Weighted clusters for the spin-1/2 Heisenberg model on a 4/9-depleted body-centred cubic lattice, J = (1, 1, 0.5, −0.2)

Spins 1/2 sit on an infinite body-centred cubic lattice with 4/9 of its sites removed. Its 3D cell has five sites (A1, A2, B1, B2, C), and B1(−1,0,0) is B1 shifted by (−1,0,0) cells. Each cell's nine bonds form four symmetry classes:
class 1, J₁ = 1: A1–B1, A1–B1(−1,0,0), A2–B2, A2–B2(1,0,0) (making chains)
class 2, J₂ = 1: A1–B2, A2–B1 (making dimers)
class 3, J₃ = 0.5: A1–A2(0,0,1) (making dimers)
class 4, J₄ = −0.2: A1–C(0,−1,1), A2–C (making three-site paths)
H = Σ J Sᵢ·Sⱼ counts each bond once, with ħ = 1. Bound the ground-state energy per site, e.

Bounds are rounded outwards (lower ones down, upper ones up). Unless stated otherwise, gaps and percentages come from the printed numbers.

Let c₁, c₂, c₃, c₄ be the means of ⟨S·S⟩ over each class. Then e = 0.8 c₁ + 0.4 c₂ + 0.1 c₃ − 0.08 c₄. Adding angular momenta shows −c₄ ≥ −1/4 on a bond, 2c₁ + c₂ ≥ −5/4 on a three-arm star (A1, B1, B2, B1(−1,0,0)) and 2c₁ + c₂ + c₃ ≥ −3/2 on a four-arm star (A1, B1, B2, A2(0,0,1), B1(−1,0,0)). Multiplying by 0.08, 0.3 and 0.1 and summing gives e ≥ −0.5450.

Any state bounds e from above. These repeat a unit along the given cell vectors, perhaps with commuting or disjoint gates on top, so that interval arithmetic can evaluate them on the infinite lattice.
optimized unit | repeated by | e ≤
ten unentangled spins | (1,0,0) (1,−1,1) (0,1,1) | −0.345 + 10⁻⁶
ten spins with 18 commuting gates exp(−iθSᶻSᶻ), one a bond, in local axes | (1,0,0) (1,−1,1) (0,1,1) | −0.4517
two 10-site clusters | (2,0,0) (1,1,1) (1,−1,1) | −0.4518
two 10-site clusters joined by two 4-site gates | (2,0,0) (1,1,1) (1,−1,1) | −0.4708

For Anderson's cluster bound, spread one cell's total couplings, 4 for c₁, 2 for c₂, 0.5 for c₃ and −0.4 for c₄, over the matching terms in a cluster, to make an operator W. Averaged over its symmetry copies, ⟨W⟩ = 5e in the ground state, so e ≥ λ/5 for its lowest eigenvalue λ. The weights can be tuned, and other terms added with weights that cancel over equivalent places, since neither changes that average. These are six of 50 clusters tried with tuned weights, each the best trade-off of bound and simplicity in its size range, except IV, picked as a weaker contrast:
I, A1 with its five neighbours and one further site: A1, A2(0,0,1), B2, C(0,−1,1), C(0,0,1), B1, B1(−1,0,0)
II, a class-1 bond with its six neighbours and one further site: A1, B1, B2, A2, C(0,−1,1), A1(1,0,0), A2(0,0,1), B1(−1,0,0), B2(1,0,0)
III, A1 with its five neighbours and five further sites: A1, A2(0,0,1), B2, C(0,−1,1), C(0,0,1), B1, B1(−1,0,0), A2, A2(−1,0,0), A1(1,0,0), A1(−1,0,0)
IV, C with its two neighbours and eight further sites: C, A2, A1(0,1,−1), A1(0,0,−1), A2(0,1,0), B1, B2(0,1,−1), B2, B2(1,0,0), B1(0,1,−1), B1(−1,1,−1)
V, B1 with its three neighbours and nine further sites: B1, A2, A1(0,0,−1), A1, A1(1,0,0), B2, B2(1,0,0), C(0,−1,1), C(1,−1,1), B1(1,0,0), B1(−1,0,0), A2(1,0,0), A2(−1,0,0)
VI, A1 with its five neighbours and eight further sites: A1, A2(0,0,1), B2, C(0,−1,1), C(0,0,1), B1, B1(−1,0,0), B1(0,0,1), A2, A2(−1,0,0), A1(1,0,0), A1(−1,0,0), B2(1,0,0), B2(−1,0,0)

The table has certified lower bounds on e, with the number of free weights in brackets. The gap is from a row's best bound to the best trial state's energy, relative to that energy's magnitude, 0.4708.
cluster | sites | bonds by class | equal weights | tuned weights | added pair terms | added four-site terms | gap | seconds
I | 7 | 2+1+1+2 | −0.5344 | −0.5343 (1) | −0.5320 (2) | none free | 13% | <0.1
II | 9 | 5+3+1+1 | −0.5398 | −0.5180 (6) | −0.5101 (14) | −0.5094 (69) | 8.2% | 2
III | 11 | 6+3+1+2 | −0.5337 | −0.5076 (4) | −0.5040 (8) | −0.5038 (26) | 7.0% | 0.7
IV | 11 | 4+2+2+2 | −0.5308 | none free | none free | none free | 13% | <0.1
V | 13 | 8+5+1+2 | −0.5351 | −0.5038 (5) | −0.4991 (14) | not run | 6.0% | 2
VI | 14 | 8+6+1+2 | −0.5452 | −0.5023 (7) | −0.4962 (19) | not run | 5.4% | 4
On VI, tuned weights close 58% of the gap from −0.5452 and added pair terms 8.2%. The 9 sites of II beat the 11 of IV by 0.0214.

Number the sites of VI from 1 to 14. Each row's terms share its weight evenly.
for | terms | equal weight | mean in a ground state of that W | tuned weight
c₁ | 1–6, 1–7 | 1 | −0.320 | 2.18
c₁ | 3–9, 3–10 | 1 | −0.366 | 0.92
c₁ | 6–11, 7–12 | 1 | −0.515 | 0.59
c₁ | 9–13, 10–14 | 1 | −0.499 | 0.31
c₂ | 1–3 | 1/3 | −0.338 | 1.12
c₂ | 2–8 | 1/3 | −0.591 | 0.07
c₂ | 6–9, 7–10 | 2/3 | −0.306 | 0.79
c₂ | 11–13, 12–14 | 2/3 | −0.425 | 0.02
c₃ | 1–2 | 0.5 | −0.312 | 0.5
c₄ | 1–4 | −0.2 | 0.176 | −0.4
c₄ | 2–5 | −0.2 | 0.191 | 0
Equal weights let c₁ be −0.515 on 6–11 but −0.320 on the equivalent 1–6. Tuning gives these two terms the weights 0.30 and 1.1, and both means become −0.380 in a mixture of the tuned W's lowest states. For total Sᶻ = 0, 1, 2, 3, 4, W's lowest levels are −2.5112, −2.5112, −2.4701, −2.3895, −2.2279, and no other sector goes below the least of them. With these rounded weights, interval Cholesky factorization proves W ≥ −2.5113, so e ≥ −0.5023.

That optimum still tells apart operators that the lattice makes equivalent. Added terms equalize the sets (a), (b) and (c) in turn, each the best of up to four tried, using four of the twelve further free weights.
set | added terms | mean just before its turn | weight
(a) | S·S on 1–5 | −0.118 | 0.085
(a) | S·S on 2–4 | −0.358 | −0.085
(b) | S·S on 1–13, 1–14 | −0.178 | 0.216
(b) | S·S on 3–11, 3–12 | −0.214 | −0.079
(b) | S·S on 6–10, 7–9 | −0.211 | −0.137
(c) | S·S on 1–8 | 0.166 | −0.203
(c) | S·S on 2–3 | 0.190 | 0.203
The eleven earlier weights are now 2.499, 0.656, 0.611, 0.234, 1.222, −0.019, 0.716, 0.081, 0.5, −0.435, 0.035. With this rounding, W ≥ −2.4890, so e ≥ −0.4978, a gain of 0.0045. With unrounded weights, the three steps bring 69%, 20% and 11% of the gain. The table's −0.4962 comes from a separate certificate, with all 19 free weights tuned to seven decimals.

The best lower bound is the table's entry for VI with added pair terms, whose certificate isn't printed. So −0.4962 ≤ e ≤ −0.4708, which is 0.1258 to 0.1512 below the unentangled state's −0.345. Quantum Monte Carlo on 960 sites at temperature 1/40 gives an uncertified −0.4775 ± 0.0001, 74% of the way from the lower bound to the upper.
uncertified mean | optimum of cluster VI | best trial state | difference × coefficient in e
c₁ | −0.3744 | −0.3508 | 0.0189
c₂ | −0.3972 | −0.4130 | −0.0063
c₃ | −0.2347 | −0.1126 | 0.0122
c₄ | 0.1780 | 0.1723 | 0.0005
The last column adds up to 0.0253, which differs from cluster VI's gap of 0.0254 owing to rounding.

Retuning cluster V, without added terms, at other values of J₄ gives these bounds, beside its uncertified means:
J₄ | e ≥ | c₁ | c₂ | c₃ | c₄
−0.8 | −0.5567 | −0.37 | −0.38 | −0.32 | 0.23
−0.6 | −0.5383 | −0.37 | −0.38 | −0.31 | 0.23
−0.4 | −0.5206 | −0.38 | −0.39 | −0.30 | 0.22
0 | −0.4900 | −0.38 | −0.40 | −0.27 | −0.002
0.2 | −0.5043 | −0.37 | −0.39 | −0.30 | −0.26
0.6 | −0.5573 | −0.35 | −0.36 | −0.38 | −0.39
Used as a trial state at another J₄, the original ground state has energy e + (0.4 c₄)(J₄ + 0.2), which can't be below that row's bound. Since e ≤ −0.4708, J₄ = 0.2 gives c₄ ≥ (−0.5043 + 0.4708)/0.16 ≥ −0.210.